Bounds along a uniform stretch of HeH₄⁴⁺ (centred tetrahedron)

Two electrons move in the continuum around fixed nuclei: He, H(2), H(3) and H(4) form a regular tetrahedron, at a distance R from H(1) at its centre. In atomic units Ĥ = h₁ + h₂ + 1/r₁₂ + 10.5113…/R, with h = −∇²/2 − 1/r_H(1) − 2/r_He − 1/r_H(2) − 1/r_H(3) − 1/r_H(4), and the last term of Ĥ is the Coulomb energy among the centres. A third electron is also added, with its own h and repulsions. The point group is C3v, with H(1) at (0, 0, 0.17)R, He at (0, 0, −0.83)R and H(2) at (0.94, 0, 0.50)R and the others placed by symmetry. Enclose the lowest singlet, triplet, doublet and quartet at R = 1, 2 and 3, and the two-electron levels between those sizes.

Bounds are rounded outwards (lower ones down, upper ones up). Gaps come from the printed numbers.

Certified lower bounds on the lowest few levels of h are:

R | 1a₁ | 2a₁ | 1e | 3a₁
1 | −5.240 | −3.822 | −3.144 | −2.349
2 | −3.473 | −2.803 | −2.187 | −1.911
3 | −2.9573 | −2.1486 | −1.6896 | −1.6077

The electrons' repulsion is positive, so filling those levels gives a lower bound, called bare. Bazley's bound restores part of the repulsion, by the Cauchy–Schwarz inequality 1/r₁₂ ≥ (Q r₁₂ Q)⁻¹ on a set Q of orbital pairs. Correlated Gaussians give the upper bound. If that lies below Bazley's bound ρ on the next level of the same symmetry (or a later one, if several are treated together), their residual, weighted by the inverse kinetic energy, gives a third lower bound (Temple and Lehmann). The lowest singlet has no node and so is totally symmetric, while for other spins the lower bounds are taken over every symmetry and Gaussians are tried in the likeliest. The leading configurations' weights are uncertified. These first tables omit the Coulomb energy among the centres, and give in brackets the gap to the upper bound as a share of the trial function's mean electron repulsion W.

R | lowest singlet found | W | bare | Bazley | ρ | best enclosure
1 | ¹A₁ (1a₁)² 97% | 0.979 | −10.480 | −9.465 (5.7%) | −8.029 | [−9.409655, −9.409485] (0.017%)
2 | ¹A₁ (1a₁)² 69%, 1a₁ 2a₁ 28% | 0.657 | −6.946 | −6.104 (7.5%) | −5.63 | [−6.055599, −6.054901] (0.11%)
3 | ¹A₁ (1a₁)² 55%, 1a₁ 2a₁ 42% | 0.679 | −5.9146 | −4.9684 (12%) | −4.742 | [−4.88611, −4.88493] (0.17%)

R | lowest triplet found | W | bare | Bazley | ρ | best enclosure
1 | ³A₁ 1a₁ 2a₁ 99% | 0.670 | −9.062 | −8.382 (2.0%) | −7.056 | [−8.368686, −8.368454] (0.035%)
2 | ³A₁ 1a₁ 2a₁ 98% | 0.423 | −6.276 | −5.843 (2.3%) | −5.01 | [−5.8331559, −5.8331274] (0.0067%)
3 | ³A₁ 1a₁ 2a₁ 97% | 0.311 | −5.1059 | −4.7846 (2.9%) | −4.314 | [−4.775923, −4.775731] (0.062%)

R | lowest doublet found | W | bare | Bazley | ρ | best enclosure
1 | ²A₁ | 2.387 | −14.302 | −11.790 (4.2%) | −10.759 | [−11.7132, −11.6887] (1.0%)
2 | ²A₁ | 1.650 | −9.749 | −7.931 (6.0%) | −7.569 | [−7.9159, −7.8326] (5.0%)
3 | ²A₁ | 1.495 | −8.0632 | −6.461 (8.1%) | −6.116 | [−6.3867, −6.3403] (3.1%)

R | lowest quartet found | W | bare | Bazley | ρ | best enclosure
1 | ⁴E | 1.825 | −12.206 | −10.314 (2.2%) | −9.371 | [−10.2954, −10.2734] (1.2%)
2 | ⁴E | 1.132 | −8.463 | −7.276 (2.1%) | −6.74 | [−7.2749, −7.2524] (2.0%)
3 | ⁴E | 0.812 | −6.7955 | −5.936 (1.8%) | −5.6 | [−5.936, −5.9211] (1.8%)

R | triplet − singlet with Bazley's bounds | with the best
1 | [1.027485, 1.096546] | [1.040799, 1.041201]
2 | [0.211901, 0.2708726] | [0.2217451, 0.2224716]
3 | [0.10033, 0.192669] | [0.109007, 0.110379]

Scaling lengths by R turns R²Ĥ into a kinetic energy plus R times a fixed potential, so for the total energy R²E is concave. At each size a, adding the centres' unrounded energy gives totals L ≤ E ≤ U. Chords of a²L bound R²E from below, and the trial function, of kinetic energy T, gives the tangent a²T + a(U − T)R from above. U is raised by 0.0001, which covers the rounding of T for R ≥ a/2.

a | singlet [L, U] | T | a²L | tangent | halfway to the next size
1 | [1.1016, 1.1020] | 3.2341 | 1.1016 | 3.2341 − 2.1321R | E(1.5) ∈ [−0.47, 0.02]
2 | [−0.8000, −0.7991] | 2.5265 | −3.2000 | 10.1060 − 6.6512R | E(2.5) ∈ [−1.26, −1.04]
3 | [−1.3824, −1.3810] | 2.5964 | −12.4416 | 23.3676 − 11.9322R | —

a | triplet [L, U] | T | a²L | tangent | halfway to the next size
1 | [2.1426, 2.1430] | 4.1539 | 2.1426 | 4.1539 − 2.0109R | E(1.5) ∈ [−0.04, 0.49]
2 | [−0.5775, −0.5773] | 2.8217 | −2.3100 | 11.2868 − 6.7980R | E(2.5) ∈ [−1.11, −0.91]
3 | [−1.2722, −1.2718] | 2.5608 | −11.4498 | 23.0472 − 11.4978R | —